The one-dimensional soft-Coulomb model of [He–H–H–H–H]²⁺

Four electrons on a continuous line repel by w(r) = 1/√(r² + 0.25), in atomic units. Fixed nuclei of charges 2, 1, 1, 1 and 1 at x = −6.25, −4.25, −0.25, 2.25 and 6.25 attract each with v(x) = −2/√((x + 6.25)² + 0.25) − 1/√((x + 4.25)² + 0.25) − 1/√((x + 0.25)² + 0.25) − 1/√((x − 2.25)² + 0.25) − 1/√((x − 6.25)² + 0.25). E is the lowest singlet. Nuclear repulsion is not included.

Bounds, including those on v and orbital energies, are rounded outwards (lower ones down, upper ones up). Gaps come from the printed numbers.

Cutting the line at ±13 with Neumann conditions can only lower E, and v ≥ −0.606 outside. With one, two, three or four electrons out there, their repulsion dropped and the rest bounded as below, the energy is at least −8.161 − 0.606 = −8.767, −6.032 − 2 × 0.606 = −7.244, −3.604 − 3 × 0.606 = −5.422 or −4 × 0.606 = −2.424. So a lower bound for |x| < 13 holds on the whole line, up to −8.767.

At the nuclei, v(−6.25) = −4 − 1/√4.25 − 1/√36.25 − 1/√72.5 − 1/√156.5 = −4.849, v(−4.25) = −2/√4.25 − 2 − 1/√16.25 − 1/√42.5 − 1/√110.5 = −3.467, v(−0.25) = −2/√36.25 − 1/√16.25 − 2 − 1/√6.5 − 1/√42.5 = −3.126, v(2.25) = −2/√72.5 − 1/√42.5 − 1/√6.5 − 2 − 1/√16.25 = −3.029 and v(6.25) = −2/√156.5 − 1/√110.5 − 1/√42.5 − 1/√16.25 − 2 = −2.656. Inside the cuts, orbitals 1 to 5 have energies of at least −3.604, −2.629, −2.427, −2.129, −1.853. Dropping w gives E ≥ −2 × 3.604 − 2 × 2.629 = −12.466.

A preliminary trial state gives E ≤ −9.58. Bazley's inequality w ≥ P[P(w + c)⁻¹P]⁻¹P − c holds for any projection P and shift c > 0. If P keeps the orbital products with energy under the cutoff −9.58 + 6c, all others stay at or above −9.58, and a finite matrix gives the bound. Projected singly, the pairs in the orbitals (1,1,2,2), even or odd under exchange, would trade means for harmonic means:
pair | number | ⟨w⟩ | 1/⟨1/(w + 0.1)⟩ − 0.1
(1,1) even | 1 | 1.312 | 1.112
(1,2) odd | 3 | 0.740 − 0.148 ≈ 0.592 | 0.516
(1,2) even | 1 | 0.740 + 0.148 ≈ 0.888 | 0.660
(2,2) even | 1 | 1.070 | 0.765
First order is about −12.466 + 1.312 + 3 × 0.592 + 0.888 + 1.070 ≈ −7.420. The cutoff −8.98 keeps 210 singlets and gives −9.687. The best trial state's main configurations in the first eight orbitals have these uncertified weights.
orbitals | energy | in that matrix's lowest state | in the best trial state
(1,1,3,5) | −2 × 3.604 − 2.427 − 1.853 = −11.488 | 0.6699 | 0.6416
(1,1,3,3) | −2 × 3.604 − 2 × 2.427 = −12.062 | 0.1601 | 0.1480
(1,1,3,4) | −2 × 3.604 − 2.427 − 2.129 = −11.764 | 0.0589 | 0.0551
(1,2,3,5) | −3.604 − 2.629 − 2.427 − 1.853 = −10.513 | 0.0310 | 0.0541
(1,1,4,4) | −2 × 3.604 − 2 × 2.129 = −11.466 | 0.0332 | 0.0321
(2,2,3,5) | −2 × 2.629 − 2.427 − 1.853 = −9.538 | 0.0063 | 0.0100
(1,2,3,3) | −3.604 − 2.629 − 2 × 2.427 = −11.087 | 0.0062 | 0.0100
all others | – | 0.0344 | 0.0491

Rayleigh–Ritz with walls at ±13 gives upper bounds, and gaps are relative to w's effect, 2.84.
c | cutoff | Neumann states | lower | upper | gap | time
0.1 | −8.98 | 210 | −9.687 | −9.613 | 2.6% | 0.12 s
0.3 | −7.78 | 647 | −9.662 | −9.625 | 1.3% | 0.37 s
So −9.662 ≤ E ≤ −9.625. Removing electrons in turn (the least spin is lowest, by Lieb–Mattis) leaves [He–H–H–H–H]³⁺ in [−8.152, −8.134], costing 1.473 to 1.528, then [He–H–H–H–H]⁴⁺ in [−6.03134, −6.03075], costing 2.10266 to 2.12125, then [He–H–H–H–H]⁵⁺ in [−3.60316, −3.60315], costing 2.42759 to 2.42819.

Moving the five nuclei gives:
spacings | nuclear repulsion | that plus E
1, 3, 1.5, 3 | 4.7468 | [−6.989, −6.940]
1.5, 3.5, 2, 3.5 | 3.6620 | [−6.858, −6.817]
2, 4, 2.5, 4 | 2.9874 | [−6.675, −6.637]
2.5, 4.5, 3, 4.5 | 2.5269 | [−6.551, −6.490]
3.5, 5.5, 4, 5.5 | 1.9364 | [−6.432, −6.360]
The total rises at each step outwards.